Stark shift of 3-pyrroline at 300 kV/cm

Treat 3-pyrroline (SMILES C1=CCNC1) as a rigid rotor with principal axes a, b and c, ignoring nuclear spin and any torsion or inversion (whose tunnelling can average away a component of a real dipole). Its calculated dipole (B3LYP/def2-SVPD) is 0.72 D along the a axis and 0.97 D along the c axis. With no angular momentum about the field, a state is a function of the field's direction n = (x, y, z) in the frame (a, b, c). In GHz, with its rounded rotational constants, a coupling of 0.5034 per D·kV/cm and L = −i n×∇ on the unit sphere,

H = 7.641 L_x² + 7.599 L_y² + 4.071 L_z² − 109x − 146z.

Bound its lowest eigenvalue E, and how well 300 kV/cm orients the dipole. All claims are about this model, not about experiment.

Bounds, including derived ones and any figure marked "at least", are rounded outwards (lower ones down, upper ones up), and the field term's minimum is rounded down. Gaps and percentages come from the printed bounds.

The field term alone gives E ≥ −182.201. To use the kinetic energy, take Barta's bound E ≥ min Hψ/ψ with ψ = exp(k·n). The linear part of this local energy is (11.67k_x − 109)x + (15.24k_z − 146)z, when k_y = 0, and the rest is −7.641(n×k)_x² − 7.599(n×k)_y² − 4.071(n×k)_z². Cancelling the linear part, with k ≈ (9.34, 0, 9.58), proves E ≥ −1361, worse than before. The better choice k = (2.01, 0, 2.53) has

Hψ/ψ ≈ −85.543x − 107.443z − 48.64x² + 77.286xz − 65.357y² − 30.701z².

Add 79.49(x² + y² + z² − 1), which is zero, and complete the squares:

30.85(x + 1.253z − 1.386)² + 14.13y² + 0.3835(z − 0.376)² − 138.845.

Done in exact fractions, this gives E ≥ −138.85.

From above, k = (2.27, 0, 2.83) has |⟨n⟩| = coth 2|k| − 1/(2|k|) = 0.8621810, with |k| = 3.627920, and energy (0.8621810/3.627920)(5.835·2.27² + 7.62·2.83² − 109·2.27 − 146·2.83). Hence E ≤ −135.34.

For a convergent ladder, keep the spherical harmonics up to J, and within the rest replace the field term by its minimum, about −182.201. That lowers H and leaves only shell J + 1 coupled; higher shells lie above 4.071(J + 2)(J + 3) − 182.201. At J = 0 the coupled levels solve E = −109²/[3(−170.5 − E)] − 146²/[3(−167.0 − E)], the rest of shell 1 lies at −170.5, and the bound is the least of all these.

J | lower | Ritz (upper) | gap/|E| | time
0 | −219 | 0 | 162% | 5 ms
1 | −198 | −98 | 74% | 5 ms
2 | −167 | −126 | 30% | 5 ms
3 | −140.4 | −133.8 | 4.9% | 6 ms
4 | −135.70 | −135.26 | 0.32% | 8 ms
5 | −135.460 | −135.436 | 0.018% | 8 ms
6 | −135.44981 | −135.44896 | 0.00063% | 10 ms
7 | −135.44951 | −135.44948 | 2.2×10⁻⁵% | 10 ms
8 | −135.44951 | −135.44950 | 7.4×10⁻⁶% | 20 ms

So the exponentials miss E by 2.5% from below and 0.081% from above, and the ladder passes them at J = 4 and J = 5. Second-order perturbation theory, −(109²/11.67 + 146²/15.24)/3 = −806, is too low by at least 670. Harmonic libration about the field, with quanta 48.15 and 52.62, gives half their sum less 182.201, or −131.8, too high by at least 3.6. Taken alone, the dipole along a gives [−76.511, −76.510] and the dipole along c gives [−102.73, −102.72]; their sum is too low by at least 43.

E is concave in the field, and its slope against the relative field is −√(109² + 146²)⟨cos⟩, for the angle between dipole and field. At 297 and 303 kV/cm it is at least −133.8804 and −137.0199, against at most −135.4495 midway. So (−133.8804 + 135.4495)/0.01 ≤ √(109² + 146²)⟨cos⟩ ≤ (−135.4495 + 137.0199)/0.01, and for 3-pyrroline ⟨cos⟩ lies in [0.86119, 0.86191]. The last Ritz state has ⟨n⟩ = (0.54, 0, 0.672), uncertified, for a dipole along (0.598, 0, 0.801). The next eigenvalue of this H, 11.67 above E without a field, lies in [−89.14782, −89.14780] by the last row's matrices, which is 46.3016 to 46.3018 above it.

Gaps and ratios use the printed bounds unless stated. Intermediate decimals and uncertified values are each rounded from full precision. The comparisons with E use the table's best bounds, which are tighter than the worked exponentials'.